Ground-state bootstrap of a soft mode with three components

On the whole of ℝ³, with ħ = 1, H = ½(p_x² + p_y² + p_z²) + V and
  V = 2(x² + y² + z²) + 0.5(x² + y² + z²)² − 2(x²y² + x²z² + y²z²) + 0.25(x² + y² + z²)³ + 0.25x.
Bound the ground energy E₀ on both sides.

Bounds, including derived ones, are rounded outwards (lower ones down, upper ones up). Widths and growth factors come from the printed numbers, and keep two significant digits.

Expanded, V = 0.25x⁶ + 0.75x⁴y² + 0.75x⁴z² + 0.75x²y⁴ + 1.5x²y²z² + 0.75x²z⁴ + 0.25y⁶ + 0.75y⁴z² + 0.75y²z⁴ + 0.25z⁶ + 0.5x⁴ − x²y² − x²z² + 0.5y⁴ − y²z² + 0.5z⁴ + 2x² + 2y² + 2z² + 0.25x. The ground state is invariant under z → −z, y → −y and (y, z) → (z, y). The partial derivatives of V are
  V_x = 1.5x⁵ + 3x³y² + 3x³z² + 1.5xy⁴ + 3xy²z² + 1.5xz⁴ + 2x³ − 2xy² − 2xz² + 4x + 0.25
  V_y = 1.5x⁴y + 3x²y³ + 3x²yz² + 1.5y⁵ + 3y³z² + 1.5yz⁴ − 2x²y + 2y³ − 2yz² + 4y
  V_z = 1.5x⁴z + 3x²y²z + 3x²z³ + 1.5y⁴z + 3y²z³ + 1.5z⁵ − 2x²z − 2y²z + 2z³ + 4z
Stationarity, ⟨[H, O]⟩ = 0, gives
  O = xp_x: ⟨p_x²⟩ = 1.5⟨x⁶⟩ + 3⟨x⁴y²⟩ + 3⟨x⁴z²⟩ + 1.5⟨x²y⁴⟩ + 3⟨x²y²z²⟩ + 1.5⟨x²z⁴⟩ + 2⟨x⁴⟩ − 2⟨x²y²⟩ − 2⟨x²z²⟩ + 4⟨x²⟩ + 0.25⟨x⟩
  O = yp_y: ⟨p_y²⟩ = 1.5⟨x⁴y²⟩ + 3⟨x²y⁴⟩ + 3⟨x²y²z²⟩ + 1.5⟨y⁶⟩ + 3⟨y⁴z²⟩ + 1.5⟨y²z⁴⟩ − 2⟨x²y²⟩ + 2⟨y⁴⟩ − 2⟨y²z²⟩ + 4⟨y²⟩
  O = p_x: 1.5⟨x⁵⟩ + 3⟨x³y²⟩ + 3⟨x³z²⟩ + 1.5⟨xy⁴⟩ + 3⟨xy²z²⟩ + 1.5⟨xz⁴⟩ + 2⟨x³⟩ − 2⟨xy²⟩ − 2⟨xz²⟩ + 4⟨x⟩ + 0.25 = 0
So E₀ = ⟨ε⟩, with ε = x⁶ + 3x⁴y² + 3x⁴z² + 3x²y⁴ + 6x²y²z² + 3x²z⁴ + y⁶ + 3y⁴z² + 3y²z⁴ + z⁶ + 1.5x⁴ − 3x²y² − 3x²z² + 1.5y⁴ − 3y²z² + 1.5z⁴ + 4x² + 4y² + 4z² + 0.375x.

Every state has ⟨O†O⟩ ≥ 0, and the ground state also has ⟨O†[H, O]⟩ ≥ 0, as O cannot lower its energy. For O = ∂_x + W, with a polynomial W, these are ⟨P⟩ ≥ 0 and ⟨N⟩ ≥ 0, where
  P = xV_x + W² − W_x, N = ½V_xx − 2WV_x + 0.5|∇W|², and likewise in the other variables.

From below:
  O = ∂_x + 0.1 + 2.2x + 0.4x³: P₁ = 1.66x⁶ + 3x⁴y² + 3x⁴z² + 1.5x²y⁴ + 3x²y²z² + 1.5x²z⁴ + 3.76x⁴ − 2x²y² − 2x²z² + 0.08x³ + 7.64x² + 0.69x − 2.19
  O = ∂_y + 2.2y + 0.4y³: P₂ = 1.5x⁴y² + 3x²y⁴ + 3x²y²z² + 1.66y⁶ + 3y⁴z² + 1.5y²z⁴ − 2x²y² + 3.76y⁴ − 2y²z² + 7.64y² − 2.2
  O = ∂_z + 2.2z + 0.4z³: P₃ = 1.5x⁴z² + 3x²y²z² + 3x²z⁴ + 1.5y⁴z² + 3y²z⁴ + 1.66z⁶ − 2x²z² − 2y²z² + 3.76z⁴ + 7.64z² − 2.2
  ε − 0.494P₁ − 0.496P₂ − 0.496P₃ − 0.004V_x = 0.17996x⁶ + 0.774x⁴y² + 0.774x⁴z² + 0.771x²y⁴ + 1.542x²y²z² + 0.771x²z⁴ + 0.17664y⁶ + 0.768y⁴z² + 0.768y²z⁴ + 0.17664z⁶ − 0.006x⁵ − 0.012x³y² − 0.012x³z² − 0.006xy⁴ − 0.012xy²z² − 0.006xz⁴ − 0.35744x⁴ − 1.02x²y² − 1.02x²z² − 0.36496y⁴ − 1.016y²z² − 0.36496z⁴ − 0.04752x³ + 0.008xy² + 0.008xz² + 0.22584x² + 0.21056y² + 0.21056z² + 0.01814x + 3.26326
This is 3.258 plus a sum of squares, whose exact Gram blocks have sizes 8, 4 and 4.
Hence E₀ ≥ 3.258.

From above:
  O = ∂_x + 2.7x: N₄ = −8.1x⁶ − 16.2x⁴y² − 16.2x⁴z² − 8.1x²y⁴ − 16.2x²y²z² − 8.1x²z⁴ − 7.05x⁴ + 15.3x²y² + 15.3x²z² + 0.75y⁴ + 1.5y²z² + 0.75z⁴ − 18.6x² − y² − z² − 1.35x + 5.645
  O = ∂_y + 2.7y: N₅ = −8.1x⁴y² − 16.2x²y⁴ − 16.2x²y²z² − 8.1y⁶ − 16.2y⁴z² − 8.1y²z⁴ + 0.75x⁴ + 15.3x²y² + 1.5x²z² − 7.05y⁴ + 15.3y²z² + 0.75z⁴ − x² − 18.6y² − z² + 5.645
  O = ∂_z + 2.7z: N₆ = −8.1x⁴z² − 16.2x²y²z² − 16.2x²z⁴ − 8.1y⁴z² − 16.2y²z⁴ − 8.1z⁶ + 0.75x⁴ + 1.5x²y² + 15.3x²z² + 0.75y⁴ + 15.3y²z² − 7.05z⁴ − x² − y² − 18.6z² + 5.645
  −ε − 0.23N₄ − 0.23N₅ − 0.23N₆ + 0.02V_x = 0.863x⁶ + 2.589x⁴y² + 2.589x⁴z² + 2.589x²y⁴ + 5.178x²y²z² + 2.589x²z⁴ + 0.863y⁶ + 2.589y⁴z² + 2.589y²z⁴ + 0.863z⁶ + 0.03x⁵ + 0.06x³y² + 0.06x³z² + 0.03xy⁴ + 0.06xy²z² + 0.03xz⁴ − 0.2235x⁴ − 4.383x²y² − 4.383x²z² − 0.2235y⁴ − 4.383y²z² − 0.2235z⁴ + 0.04x³ − 0.04xy² − 0.04xz² + 0.738x² + 0.738y² + 0.738z² + 0.0155x − 3.89005
This is −3.9 plus a sum of squares, whose exact Gram blocks have sizes 8, 4 and 3.
Hence E₀ ≤ 3.9.

Give weight 1 to x, y and z and weight 3 to each momentum. Both conditions, for all O up to a total weight, and stationarity, for products of two such O, form a semidefinite program in the moments. Its least and greatest ⟨H⟩ bound E₀, and its duals are checked exactly. The width between the bounds is relative to the zero-point energy, E₀ − min V ≈ 3.33.

constraints | free moments | lower | upper | width | seconds
⟨V⟩ with position moments only | 19 | −0.0079 | none | — | 0.03
weight 3, without ⟨O†[H, O]⟩ ≥ 0 | 18 | 3.271 | none | — | 0.06
weight 3 (23 operators) | 24 | 3.271 | 3.62 | 0.10 | 0.09
weight 4 (47 operators) | 52 | 3.3103 | 3.332 | 0.0065 | 0.3
weight 5 (86 operators) | 94 | 3.31952 | 3.32040 | 2.6×10⁻⁴ | 1
weight 6 (150 operators) | 150 | 3.3197718 | 3.319797 | 7.6×10⁻⁶ | 7
weight 7 (249 operators) | 239 | 3.31977836 | 3.31977842 | 1.8×10⁻⁸ | 50

Trial states give E₀ ≤ 3.3212 (Hartree product) and E₀ ≤ 3.31977839 (24 oscillator states a variable). The bootstrap's upper bound passes the first at weight 5.

With constraints left out at weight 5, each bound's distance from the opposite end of the best interval, [3.31977836, 3.31977839], grows by the factor in brackets:

restriction | lower | upper
no O above weight 3 mixes variables | 3.292 (×110) | 3.44 (×190)
⟨O†[H, O]⟩ ≥ 0 only to weight 4, stationarity kept | 3.31949 (×1.1) | 3.3253 (×8.9)
⟨O†O⟩ only to weight 4 | 3.3108 (×35) | 3.331 (×18)
no O of weight 5 acts on x | 3.3151 (×18) | 3.3281 (×13)
no O of weight 5 acts on y or z | 3.3122 (×29) | 3.332 (×20)

The same constraints bound other means. The further columns are uncertified.

mean of | certified at weight 5 | a loose optimum at weight 3, without ⟨O†[H, O]⟩ ≥ 0 | Hartree product state
x | [−0.04080, −0.04046] | −0.043 | −0.040
x² | [0.20275, 0.20298] | 0.21 | 0.20
y² | [0.20136, 0.20157] | 0.21 | 0.20
x²y² | [0.03997, 0.04016] | 0.045 | 0.041
y²z² | [0.03968, 0.03991] | 0.045 | 0.040
x⁴ | [0.11558, 0.11588] | 0.12 | 0.12
p_x² | [1.25245, 1.25309] | 1.22 | 1.25

The covariance of x² and y² is in [−0.00095, −0.00066], so they are anticorrelated. O = y − 0.02x²y − 0.07y³ − 0.02yz² has zero mean, ⟨O[H, O]⟩ ≤ 0.4527 and ⟨O²⟩ ≥ 0.1828, so E₁ − E₀ ≤ 2.477 (diagonalization gives 2.475). The harmonic approximation min V + ½Σω, with min V ≈ −0.0078 and ω ≈ 2.00, 2.00, 2.01, gives 2.9972, which is provably too low.